Temple's bound with a proved gap for a 15-site piece of the square lattice in the Hubbard model

The sites, with one orbital each, lie on a square grid:

 1   2
 3   4   5   6   7
 8       9  10  11
12  13  14  15

The 19 nearest-neighbour bonds are 1–2, 3–4–5–6–7, 9–10–11, 12–13–14–15, 1–3, 2–4, 3–8, 5–9, 6–10, 7–11, 8–12, 9–14 and 10–15. The Hamiltonian is H = −t Σ hᵢⱼ + U Σ nᵢ↑nᵢ↓, where hᵢⱼ = Σσ (c†ᵢσ cⱼσ + h.c.) hops along a bond. Here t = 1 and U = 4, so energies are in units of t.

With four electrons and total spin 0, this finite lattice model has 4,200 multiplets, with energies E₀ ≤ E₁ ≤ …. We bound E₀ from both sides, using only products of the Hamiltonian with vectors.

Bounds are rounded outwards: lower ones (including Temple's ρ) down, and upper ones (the mean energies) up. Differences and percentages come from the printed numbers.

Temple's inequality says that a state with mean energy m and variance σ² gives E₀ ≥ m − σ²/(ρ − m), provided that m < ρ ≤ E₁. It follows from ⟨(H − E₀)(H − ρ)⟩ ≥ 0. A Ritz value for E₁ is an upper bound, so it can't serve as ρ. But the repulsion is positive, so no level Eⱼ falls as U grows, and at U = 0 all are known. The one-electron levels are ±2.78126, ±2.23006, ±1.78741, ±1.32838, ±1, ±0.57618 and 0 (three times). Listing their occupations from the lowest up, the free singlets begin:

level | occupations | energy
E₀ | 22 | −10.02264
E₁ | 211 | −9.57999
E₂ | 202 | −9.13734
E₃ | 2101 | −9.12096
E₄ | 121 | −9.02879
E₅ | 21001 | −8.79258

The free E₁ gives ρ = −9.580, but at U = 4 the best trial state has m = −9.2273099, which is above it. So start from E₂ ≥ −9.138 and raise U in steps, with the start and the steps planned from the numerical low spectrum up to the final U. Eⱼ ≥ x means that at most j levels lie below x, so finding i of them in a window under x leaves at most j − i below the window, there and at all larger U. Residuals verify each value to 10⁻⁴ (0.02 s in all, without the planning).

U | known | eigenvalues found below that | conclusion
2.4 | E₂ ≥ −9.138 | −9.1516 | E₁ ≥ −9.152

So ρ = −9.152 is valid at U = 4. The trial states are Lanczos vectors grown from the free ground singlet, which has Σ⟨nᵢ↑nᵢ↓⟩ = 0.02678 + 0.02347 + 0.07455 + 0.05898 + 0.01847 + 0.02205 + 0.00386 + 0.00772 + 0.02711 + 0.06811 + 0.00687 + 0.00055 + 0.00028 + 0.00833 + 0.00864 = 0.35577, and so m ≈ −10.02264 + 4×0.35577. The tridiagonal matrix begins with −8.60, −0.05, 2.06, 4.57, 0.94 on its diagonal and 2.14, 3.34, 6.79, 5.17 beside it. Lehmann's bound is Temple's for the vector of the same Krylov space that makes it highest. Widths are shares of the 0.628 that m gains in all.

Lanczos steps | m ≥ E₀ | σ² | ρ − m | Temple | width | Lehmann | width
0 | −8.599 | 4.58 | −0.553 | no bound | – | no bound | –
1 | −9.105 | 0.591 | −0.047 | no bound | – | no bound | –
2 | −9.16425 | 0.265 | 0.01225 | −30.8 | 3445% | −27.9 | 2983%
3 | −9.19275 | 0.0817 | 0.04075 | −11.20 | 320% | −10.68 | 237%
4 | −9.2039 | 0.0513 | 0.0519 | −10.20 | 159% | −9.76 | 89%
6 | −9.2149 | 0.0165 | 0.0629 | −9.48 | 42% | −9.34 | 20%
8 | −9.220 | 0.00904 | 0.068 | −9.36 | 22% | −9.267 | 7.5%
10 | −9.2233 | 0.00607 | 0.0713 | −9.309 | 14% | −9.246 | 3.6%
12 | −9.225 | 0.00443 | 0.073 | −9.286 | 9.7% | −9.238 | 2.1%
15 | −9.2269 | 0.00134 | 0.0749 | −9.245 | 2.9% | −9.2317 | 0.76%
20 | −9.22730 | 0.000025 | 0.07530 | −9.22764 | 0.054% | −9.22749 | 0.030%
25 | −9.2273099 | 0.00000095 | 0.0753099 | −9.227323 | 0.0021% | −9.227316 | 0.00097%

Taking E₀ ≈ −9.2273099, after 10 steps the upper bound is off by 0.0040 and Temple's by 0.082. The inequality allows the admixed states to sit at ρ, 0.0753 above E₀, while their typical excitation energy σ²/(m − E₀) is 0.00607/0.0040 ≈ 1.5. The numerical E₁ ≈ −8.986 in place of ρ would narrow Temple's last bracket by a factor of 3.20. Temple's last bound is −9.227323, and Lehmann's best gives −9.227316 ≤ E₀ ≤ −9.2273099. This singlet is nondegenerate, with the next at least 0.0753099 higher.